Is there a gap in a qutrit chain with the moves 02 ↔ 11 and 12 ↔ 21?

Each site of an infinite chain has the states |0⟩, |1⟩, |2⟩, and H = Σhᵢ, where hᵢ acts on 2 consecutive sites as P₁ + P₂ + P₃, with orthogonal projectors on
P₁: |02⟩ − |11⟩
P₂: 2|12⟩ − 3|21⟩
P₃: the span of |10⟩, |20⟩
Bound Δ, the infimum of the positive spectrum over all finite defects and domain walls between zero-energy states.

All bounds are rounded outwards (lower ones down, upper ones up). The percentage width comes from the printed bounds, as does the percentage after “at least”, which is rounded down.

The moves conserve the count N(1) + 2N(2). Up to period 3, the repeating patterns on which no term acts are 0 and 2.

Upper bounds. H maps a finite defect in such patterns only to other shapes and positions of it, and any positive level among these is at least Δ (z is the Bloch phase per step, tried at ±1). A search of hundreds of defects for low levels gave these examples:
- …000 201 000… and …000 1101 000… form a closed class, which stays in place. On it 2H = [[5,−1], [−1,5]]. Here the lowest level is 2.
- …222 000… cannot move. On it H = 1.
- …222 1 222… only hops, in steps of 1. On it 13H = 13 − 6z − 6z⁻¹. At z = 1 this is 1/13.
- …000 122221 222… reaches more than 1000 shapes. Keeping 3, 10, 40, 200, 1000 of them, always adding the narrowest neighbour (widths up to 6, 6, 6, 7, 8), and minimizing ⟨H²⟩/⟨H⟩, which ignores zero modes, gives Δ ≤ 1.14, 0.134, 0.0671, 0.0353, 0.0307.

On 3 sites, h₁+h₂ splits the strings on which it acts into connected classes:
002 011: [[1,−1], [−1,1]]/2, eigenvalues 0, 1
010 (and 5 more with this spectrum): 1
012 021 102 111: [[8,−12,0,0], [−12,31,0,−13], [0,0,39,−13], [0,−13,−13,26]]/26, characteristic polynomial 52x⁴ − 208x³ + 255x² − 94x + 4, eigenvalues 0.0487, 0.563, 1.44, 1.95
020 110 (and 1 more with this spectrum): [[3,−1], [−1,3]]/2, eigenvalues 1, 2
022 112 121 202 211: [[13,−13,0,0,0], [−13,21,−12,0,0], [0,−12,26,0,−12], [0,0,0,39,−13], [0,0,−12,−13,31]]/26, characteristic polynomial (x − 1)(169x⁴ − 676x³ + 809x² − 266x + 4), eigenvalues 0.0158, 0.506, 1, 1.49, …
122 212 221: [[4,−6,0], [−6,13,−6], [0,−6,9]]/13, eigenvalues 0, 7/13, 19/13

Lower bounds. Let εₘ be the least nonzero level of m consecutive terms with open ends. Terms more than 1 apart commute, so their products are ≥ 0, and ‖h‖ ≤ 1. Squaring the block and adding its translates, as Knabe did, then gives Δ ≥ (mεₘ − 1)/(m − 1), which no length below makes positive. More flexibly, a semidefinite program makes Σᵢⱼhᵢhⱼ/(m − |i − j|) − γΣhᵢ/m + Y⊗1 − 1⊗Y ≥ 0 on the block, where Y acts on the excited states of m − 1 terms, within each class of strings that they connect. Over all translates Y cancels and only distant products are missing, so H² ≥ γH and Δ ≥ γ.
m | largest matrix | εₘ ≥ | in the class of | unknowns in Y | γ | seconds
2 | 5 | 0.0157 | 022 | 4 | fails (≈ −0.72) | 0.01
3 | 12 | 0.0169 | 0222 | 41 | fails (≈ −0.010) | 0.04
4 | 30 | 0.0168 | 02222 | 249 | 0.0202 | 0.2
5 | 76 | 0.0167 | 022222 | 1549 | 0.0256 | 1
6 | 196 | 0.0166 | 0222222 | – | not run | 0.3

What mattered at m = 5. Each version of that inequality is limited by a worst block state (uncertified), whose products at distance 0, 1, … add up to about the best γ, in units of its energy. With Y = 0 it has 42, 50, 7, 1, <1% of its energy on successive terms, whereas Y forces equal shares.
version | % of its energy in the leading parts of h | products by distance | γ
Y = 0 | P₁: 44, P₂: 33, P₃: 23 | 1.000, −1.255, 0.035, 0.003, 0.0002 | none
no products beyond distance 1 | P₂: 50, P₁: 41, P₃: 9 | 1.000, −1.102 | none
full | P₂: 53, P₁: 37, P₃: 10 | 1.0000, −1.0667, 0.0871, 0.0048, 0.0005 | 0.0256

So 0.0256 ≤ Δ ≤ 0.0307, a width of 17% of the upper bound. The level ε₆ ≤ 0.0167, with 41, 50, 7, 2, <1, ≈0% of its energy on successive terms, lies at least 34% below Δ: the ends put it inside the bulk gap.